A particle in a polyiamond of 16 triangles

▲A ▼B ▲C ▼D ▲E ·· ··
▼F ▲G ▼H ▲I ▼J ▲K ▼L
·· ▼M ▲N ▼O ·· ▼P ··

These equilateral triangles of side 1 are joined along their common edges. Bound the lowest eigenvalue λ₁ of the continuum −∇² with hard walls. How fast do the bounds converge?

Bounds are rounded outwards (lower ones down, upper ones up), and the tabulated levels μ are rounded down. Gaps and errors come from the printed numbers.

The area is 4√3, so Faber–Krahn gives λ₁ ≥ 2.622. Along the three lattice directions, chord lengths ℓ are at most (4, 3, 3) in G, H, I and J; (3, 3, 3) in C, D and E; (4, 3, 2) in F and K. Each chord costs at least π²/ℓ², |∇ψ|² is 2/3 of the three squared derivatives' sum, and no triangle, listed or not, has a smaller Σ1/ℓ² than the first, so λ₁ ≥ (2π²/3)(1/16 + 1/9 + 1/9) ≥ 1.873.

Crouzeix–Raviart functions are linear on each triangle and match only at edge midpoints. Their lowest level μ obeys μu = 16u − 4s, where s sums u over the other edges of an edge's two triangles. By Collatz–Wielandt, the largest s/u for any positive u on the 18 inner edges bounds μ from below:

edge | u | s | s/u ≤
AB | 19 | 19 + 43 = 62 | 3.264
AF | 19 | 19 + 42 = 61 | 3.211
BC | 43 | 19 + 45 + 76 = 140 | 3.256
CD | 45 | 43 + 76 + 28 = 147 | 3.267
CH | 76 | 43 + 45 + 75 + 85 = 248 | 3.264
DE | 28 | 45 + 46 = 91 | 3.250
EJ | 46 | 28 + 72 + 50 = 150 | 3.261
FG | 42 | 19 + 75 + 42 = 136 | 3.239
GH | 75 | 76 + 42 + 42 + 85 = 245 | 3.267
GM | 42 | 42 + 75 + 20 = 137 | 3.262
HI | 85 | 76 + 75 + 72 + 55 = 278 | 3.271
IJ | 72 | 46 + 85 + 55 + 50 = 236 | 3.278
IO | 55 | 85 + 72 + 23 = 180 | 3.273
JK | 50 | 46 + 72 + 22 + 22 = 162 | 3.240
KL | 22 | 50 + 22 = 72 | 3.273
KP | 22 | 50 + 22 = 72 | 3.273
MN | 20 | 42 + 23 = 65 | 3.250
NO | 23 | 55 + 20 = 75 | 3.261

So μ ≥ 16 − 4×59/18 = 26/9, from IJ. Liu's bound 1/λ₁ ≤ 1/μ + (0.1893h)² allows for what such functions miss on triangles of side h. With h = 1 it gives λ₁ ≥ 2.617. From above, take a continuous piecewise linear ψ with these values on the lattice with h = 1/2, where dots lie on the wall:

     ·   ·   ·   ·   ·
   ·   6   9   9   6   ·
 ·   6  13  16  13   7   ·   ·   ·
   ·   9  16  16  10   4   1   ·
     ·   9  13   9   ·   1   ·
       ·   6   6   ·   ·   ·
         ·   ·   ·       ·

With Σψ² = 2027 and Σψψ′ = 4875 over neighbouring pairs, λ₁ ≤ 32(6081 − 4875)/(6081 + 4875) ≤ 3.523. On finer meshes, the same two methods give:

h | edges | μ | lower | upper | gap/upper | time
1/2 | 84 | 3.1559 | 3.0691 | 3.5166 | 13% | 9 ms
1/4 | 360 | 3.2341 | 3.2108 | 3.3546 | 4.3% | 20 ms
1/8 | 1488 | 3.262842 | 3.25689 | 3.30514 | 1.5% | 40 ms
1/16 | 6048 | 3.27355937 | 3.27206 | 3.28928 | 0.52% | 0.3 s (also bounding λ₂ to λ₅)

Given λ₂ ≥ 7.38 from the last mesh, Lehmann–Goerisch with 1289 quartic functions narrows this to 3.280527 ≤ λ₁ ≤ 3.280585.

Against λ₁ ≈ 3.28056, halving h divides the lower bound's error by 3.03, 2.95 and 2.78 in turn, and the upper bound's by 3.19, 3.01 and 2.82. The widest corner is 300°, where ψ grows as r^(3/5), so the factor should tend to 2^(6/5) = 2.30 rather than 4.